A Peierls distortion of the spinless t–V model on the stub chain at n = 1/2

Spinless fermions move on an infinite one-dimensional lattice with sites A, B, C, D, E and F in each cell. Each cell's bonds, with the far end's cell offset in brackets, are of two types:
  α (backbone): A–B, B–D, D–E, E–A(1), with t = 1, V = 2
  β (stubs): A–C, D–F, with t = 0.5, V = 1
Coordination numbers are 3 for A and D, 2 for B and E, and 1 for C and F.

  H = Σ_bonds [−t T_ij + V q_i q_j],

with T_ij = c†_i c_j + h.c. and q_i = n_i − ½. There are n = 1/2 fermions per site, or 3 per cell, and e is the ground-state energy per site. A static distortion multiplies t by 1 + u on A–B and E–A(1), and by 1 − u on B–D and D–E, at an elastic cost Ku² per site, with |u| ≤ 1. For which K does the minimum of Φ = e(u) + Ku² provably lie at u ≠ 0, and where?

Bounds on e, Φ and |u| are rounded outwards (lower ones down, upper ones up), and the limits on K down. Gaps come from the printed numbers.

Lower bounds come from Anderson's argument. In a symmetry-averaged state equivalent terms have equal means, so one cell of H has the same mean as any cluster operator h with the same total coefficient for each type of term. That mean is at least the lowest level of h over all particle numbers. The equivalent sites are A ~ D, B ~ E and C ~ F. At u ≠ 0 only the symmetries that keep the distortion count, so some types split. The coefficients are optimized on the sites D0 E0 F0 A1 B1 C1, and then on B0 D0 E0 F0 A1 B1 C1 D1 E1 F1 A2 B2 C2, in 2 s a point. Sites are named by position, so B1 is site B of cell 1. Upper bounds are from matrix-product states of bond dimension up to 56. The gap between the two is given relative to the energy 0.6429 that the undistorted trial state gains over uncorrelated sites, filled at random. These have energy 0.

At u = 0, with sites numbered from 1 as listed, the coefficients on six sites round to
  h = −0.53 T_12 − 1.52 T_24 − 1.95 T_45 − T_46 − 0.57 q_1 q_2 + 5.92 q_2 q_4 + 2.65 q_4 q_5 + 2 q_4 q_6.
With 0, 1, 2, … fermions the lowest levels are about 2.50, −4.237, −4.237, −4.236, −4.237, −4.237, 2.50. The proved minimum gives e ≥ −4.2366/6 = −0.7061.

At u = 0.5, the coefficients on six sites round to
  h = −1.85 T_24 − 1.15 T_45 − T_12 − 0.5 T_46 − 0.5 T_13 + 3.17 q_2 q_4 + 0.83 q_4 q_5 + 4 q_1 q_2 + q_4 q_6 + q_1 q_3.
The levels are about 2.50, −2.82, −4.370, −4.29, −4.370, −2.82, 2.50. The proved minimum gives e ≥ −4.3702/6 ≥ −0.7284.

The table's other lower bounds, including all those on 13 sites, come from separate certificates that are not shown. Unless stated otherwise, what follows uses the better lower bound in each row.
u | lower bound, 6 sites | lower bound, 13 sites | upper bound | gap
0 | −0.7061 | −0.6671 | −0.6429 | 3.8%
0.1 | −0.7453 | −0.6679 | – | –
0.2 | −0.7381 | −0.6703 | −0.6462 | 3.7%
0.3 | −0.7331 | −0.6744 | −0.6504 | 3.7%
0.4 | −0.7299 | −0.6802 | −0.6562 | 3.7%
0.5 | −0.7284 | −0.6878 | −0.6638 | 3.7%
0.6 | −0.7288 | −0.6975 | −0.6715 | 4.0%
0.8 | −0.7367 | −0.7239 | −0.6999 | 3.7%
1 | −0.7622 | −0.7610 | – | –

The lattice distorts if some trial state has Φ below the lower bound at u = 0:
  u = 0.2: −0.6462 is too high
  u = 0.3: −0.6504 is too high
  u = 0.4: −0.6562 is too high
  u = 0.5: −0.6638 is too high
  u = 0.6: (−0.6671 + 0.6715)/0.6² proves it for K < 0.012
  u = 0.8: (−0.6671 + 0.6999)/0.8² proves it for K < 0.051
So u ≠ 0 for every K < 0.051. The bound from six sites would prove nothing. If the trial energy at u = 0 were exact, the limit would be 0.089.

A symmetry reverses u, and e is concave in u since H is linear in it. So between grid points e lies above the chords of the lower bounds. At K = 0.041 the best trial state has Φ ≤ −0.6999 + 0.041 × 0.8² ≤ −0.6736.
range of u | slope of the chord | Φ is at least | verdict
0 to 0.1 | −0.008 | −0.6675 | excluded
0.1 to 0.2 | −0.024 | −0.6687 | excluded
0.2 to 0.3 | −0.041 | −0.6708 | excluded
0.3 to 0.4 | −0.058 | −0.6737 | possible
0.4 to 0.5 | −0.076 | −0.6776 | possible
0.5 to 0.6 | −0.097 | −0.6828 | possible
0.6 to 0.8 | −0.132 | −0.6977 | possible
0.8 to 1 | −0.1855 | −0.7200 | possible
Solving for the crossings, and rounding outwards, leaves 0.39 ≤ |u| ≤ 1.

At K = 0.028, u = 0.8 gives Φ ≤ −0.6819, which leaves 0.51 ≤ |u| ≤ 1. At K = 0.08, u = 0.8 gives Φ ≤ −0.6487, which leaves every u. At K = 0.3, u = 0 gives Φ ≤ −0.6429, which leaves |u| ≤ 0.34.